Delsarte–Yudin bounds for 8 particles on the sphere S² with the double-Gaussian potential exp(−0.6r²) − 0.25 exp(−0.15r²)

N = 8 classical particles lie on the unit sphere in ℝ³, and r is the chord between two. The energy E sums exp(−0.6r²) − 0.25 exp(−0.15r²) over all 28 pairs, and E₀ is its minimum. Particles may coincide.

Bounds, including those on the energy's second difference in N, are rounded outwards (lower ones down, upper ones up). Gaps and the slack on the trial come from the printed bounds, and shares of the slack are rounded so that they add up.

Write exp(−0.6r²) − 0.25 exp(−0.15r²) as f(t), with t = x·y = 1 − r²/2. The zonal polynomials of S² are P₁ = t, P₂ = (3t² − 1)/2, P₃ = (5t³ − 3t)/2, P₄ = (35t⁴ − 30t² + 3)/8, P₅ = (63t⁵ − 70t³ + 15t)/8, … By the addition theorem, each structure factor S_k = 1 + (1/4) Σ_pairs P_k(t) is a sum of squares. For h = Σ c_k P_k,
E = 32 c₀ − 4 h(1) + Σ_pairs (f − h) + 4 Σ_(k≥1) c_k S_k,
so E₀ ≥ 32 c₀ − 4 h(1) if h ≤ f and c₁, c₂, … ≥ 0. Numerically f = 0.191 + 0.360 P₁ + 0.154 P₂ + 0.0372 P₃ + 0.00633 P₄ + 0.000838 P₅ + (9.07×10⁻⁵) P₆ + (8.33×10⁻⁶) P₇ + (7×10⁻⁷) P₈ + … No coefficient with 1 ≤ k ≤ 20 is below −10⁻⁵.

Linear programs find h, and interval arithmetic proves h ≤ f. The dual optimum (uncertified) gives a particle w partners at each contact point t, and its first negative S_k shows the least degree worth trying next.
degree | t (w) with w ≥ 0.01 | f(t) | lower bound | next S_k ≤ −0.002 (k ≤ 30) | seconds
1 | −0.143 (7) | 0.076 | 2.13 | S₂ = −2.3 | 0.07
2 | −1 (1.6), 0.111 (5.4) | −0.046, 0.153 | 3.000 | S₃ = −1.5 | 0.08
3 | −0.729 (2.7), 0.229 (4.3) | −0.023, 0.198 | 3.13945 | S₇ = −0.38 | 0.09
7 | −0.746 (2.5), −0.234 (0.4), 0.241 (4.1) | −0.025, 0.055, 0.203 | 3.14119 | S₁₂ = −0.32 | 0.1
12 | −0.76 (2.3), −0.402 (0.55), 0.239 (4.1) | −0.026, 0.022, 0.202 | 3.14141 | S₁₇ = −0.097 | 0.1
17 | −0.762 (2.3), −0.495 (0.26), −0.347 (0.33), 0.239 (4.1) | −0.027, 0.007, 0.032, 0.202 | 3.14144 | – | 0.1

The best of 300 descents has, numerically, the point group D4d and the same distances around every particle. Its pairs lie at t = −0.803 (×8), −0.343 (×4), 0.146 (×8), 0.328 (×8), where f = −0.03067, 0.03244, 0.1655, 0.2423 (at the unrounded t). Its S_k start 0, 0.00043, 0, 1.2, 2.6, 0.43, 0.78, 0.29. Its verified energy gives 3.14144 ≤ E₀ ≤ 3.14718. Random positions average 5.344, so the correlation energy (the amount that the upper bound saves) is 2.197. Relative to the correlation energy, the gap is 46% at degree 1, 6.7% at 2, 0.35% at 3, 0.27% at 7, 0.26% at 12 and 0.26% at 17.

A short certificate is exactly
h = 0.18639 + 0.3497 P₁ + 0.141 P₂ + 0.0276 P₃ + 0.0012 P₇,
with h ≤ f proved on 18 subintervals. It has h(1) = 0.70589 against f(1) = 0.75, so E₀ ≥ 3.14092. Its slack on the trial is 0.00626. From unrounded values, the S_k supply 63.6% of that, including S₂ (3.9%) and S₇ (59.7%). The table shares out the rest, assigning the trial's pairs to the nearest local minimum of f − h.
t | P₁, P₂, P₃, P₇ | f | h | pairs | share of slack
−0.75 | −0.75, 0.344, 0.07, 0.034 | −0.02543 | −0.02543 | 8 | 10.1%
−0.232 | −0.232, −0.419, 0.317, 0.29 | 0.05525 | 0.05523 | 4 | 3.6%
0.242 | 0.242, −0.412, −0.328, −0.285 | 0.20353 | 0.20352 | 16 | 22.7%

The same h gives E₀ ≥ 0.093195N² − 0.352945N for every N.
N | lower | upper
6 | 1.2373 | 1.2525
7 | 2.0959 | 2.1235
8 | 3.14092 | 3.14718
9 | 4.3722 | 4.3824
10 | 5.7900 | 5.8080
With the best bounds for 8, this puts E₀(9) − 2E₀(8) + E₀(7) between 0.173 and 0.224.